Deep tunnelling of CF₃ in fluoro(trifluoromethyl)silane

The CF₃ group of fluoro(trifluoromethyl)silane (SMILES F[SiH2]C(F)(F)F) turns about its C–Si bond. In cm⁻¹, on 2π-periodic functions,

H = −0.714 d²/dφ² + V, V = 594(1 − cos 3φ)/2 + 2(1 − cos 6φ)/2.

V was fitted to MP2/def2-TZVP energies along a relaxed scan, and F = 0.714 comes from the reduced moment of inertia; the rounded numbers define H.

The ground state, of energy E₀, has period 2π/3. The lowest level whose state gains a phase exp(2πi/3) over that angle lies higher by δ. Bound δ without subtracting two energies. All claims are about this model, not about experiment.

Bounds on E₀, δ and the integrals M and R are rounded outwards (lower ones down, upper ones up), but the tabulated q± and ψ± to the nearest. Ratios, percentages and bounds on δ come from the printed numbers.

Put θ = 3φ, let ψ be the ground state, and write M = ∫ψ² dθ and R = ∫ψ⁻² dθ over one period. Write the other state as fψ, with f(θ + 2π) = exp(2πi/3)f(θ). Then δ = min 6.426∫ψ²|f′|²/∫ψ²|f|². Over any period f changes by √3|f|, so by Cauchy–Schwarz 3|f|² ≤ R∫ψ²|f′|², and δ ≥ 19.278/(MR). Since 4·2 < 594, V rises all the way from θ = 0 to π, and ψ falls. Now try f = 1 + (exp(2πi/3) − 1)t, with t(θ) = R⁻¹∫₀^θ ψ⁻². It has |f|² = 1 − 3t(1 − t), and ψ²t ≤ θ/R up to π, so ∫ψ²|f|² ≥ M − 3π²/R and δ ≤ 19.278/(MR − 3π²).

A rough E₀ is enough. With c = cos θ, exp(4.7c) has local energy 157.0497 − 266.7978c + 139.9503c² ≥ 29.89, which is Barta's lower bound. The state cos^18(θ/2) has ⟨c⟩ = 18/19 and energy 6.426·18²/140 + 594/38 + 2·37/(19·20) ≈ 14.872 + 15.632 + 0.195. So 29.89 ≤ E₀ ≤ 30.7.

Start at the barrier top with ψ = 1, ψ′ = 0, and follow ψ″ = qψ, q = (V − E₀)/6.426, into the well. By Sturm's comparison a larger q makes ψ larger. On 6 steps of 30°, use q₊ = (max V − 29.89)/6.426 or q₋ = (min V − 30.7)/6.426, with values of ψ± at each step's end:

θ | V | q₋ | q₊ | ψ₋ | ψ₊
180° to 150° | 594.0 to 554.7 | 81.55 | 87.79 | 56.6 | 67.5
150° to 120° | 554.7 to 447.0 | 64.78 | 81.67 | 4060 | 7810
120° to 90° | 447.0 to 299.0 | 41.75 | 64.91 | 134000 | 563000
90° to 60° | 299.0 to 150.0 | 18.57 | 41.88 | 1600000 | 1.87×10⁷
60° to 30° | 150.0 to 40.3 | 1.492 | 18.69 | 5810000 | 2.24×10⁸
30° to 0° | 40.3 to 0.0 | −4.777 | 1.618 | held | 8.24×10⁸

The first entries are cosh(9.030π/6) and cosh(9.369π/6). ψ₋ is held constant from the step on which it would turn down, since the true ψ keeps rising. Integrating exactly, M ≤ 2∫ψ₊² ≤ 3.10×10¹⁷ and R ≤ 2∫ψ₋⁻² ≤ 0.2215, which already proves δ ≥ 2.80×10⁻¹⁶ cm⁻¹. The table refines the steps, and its starred rows use 30.6757 ≤ E₀ ≤ 30.6759, from 17 plane waves and a Schur complement.

steps | M | R | δ | upper/lower | time
6 | [5.09×10¹³, 3.10×10¹⁷] | [0.2134, 0.2215] | [2.80×10⁻¹⁶, 1.78×10⁻¹²] | 6400 | 1 ms
20 | [1.47×10¹⁵, 2.05×10¹⁶] | [0.21350, 0.21443] | [4.38×10⁻¹⁵, 6.15×10⁻¹⁴] | 14 | 2 ms
100 | [4.19×10¹⁵, 7.48×10¹⁵] | [0.21358, 0.21384] | [1.20×10⁻¹⁴, 2.16×10⁻¹⁴] | 1.80 | 8 ms
500 | [5.15×10¹⁵, 6.10×10¹⁵] | [0.21361, 0.21379] | [1.47×10⁻¹⁴, 1.76×10⁻¹⁴] | 1.20 | 40 ms
2500 | [5.37×10¹⁵, 5.86×10¹⁵] | [0.21361, 0.21378] | [1.53×10⁻¹⁴, 1.69×10⁻¹⁴] | 1.10 | 200 ms
2500* | [5.38×10¹⁵, 5.50×10¹⁵] | [0.2137671, 0.2137710] | [1.639×10⁻¹⁴, 1.677×10⁻¹⁴] | 1.023 | 200 ms
20000* | [5.430×10¹⁵, 5.445×10¹⁵] | [0.21376877, 0.21376929] | [1.6562×10⁻¹⁴, 1.6609×10⁻¹⁴] | 1.0028 | 1.6 s

At 2500 steps the rough E₀ accounts for 76% of ln(upper/lower). In the end E₀ is known to 0.0002 cm⁻¹ and δ to 4.7×10⁻¹⁷, or 0.28% of itself; subtraction would need both levels to 19 digits (uncertified, it gives 1.6585×10⁻¹⁴). Half a tunnelling period of the CF₃ group in fluoro(trifluoromethyl)silane is about 1000 s. Mathieu's deep-well formula 38.556·√(2/π)·s^(3/4)·exp(−4√s), with s = 594/6.426 ≈ 92.4370 and the term 2(1 − cos 6φ)/2 ignored, gives 1.82×10⁻¹⁴, or 1.10 times the lower bound.

Gaps and ratios use the printed bounds unless stated. Intermediate decimals and uncertified values are each rounded from full precision. The final bounds are the row with 20000 steps, and the worked staircase is the first row.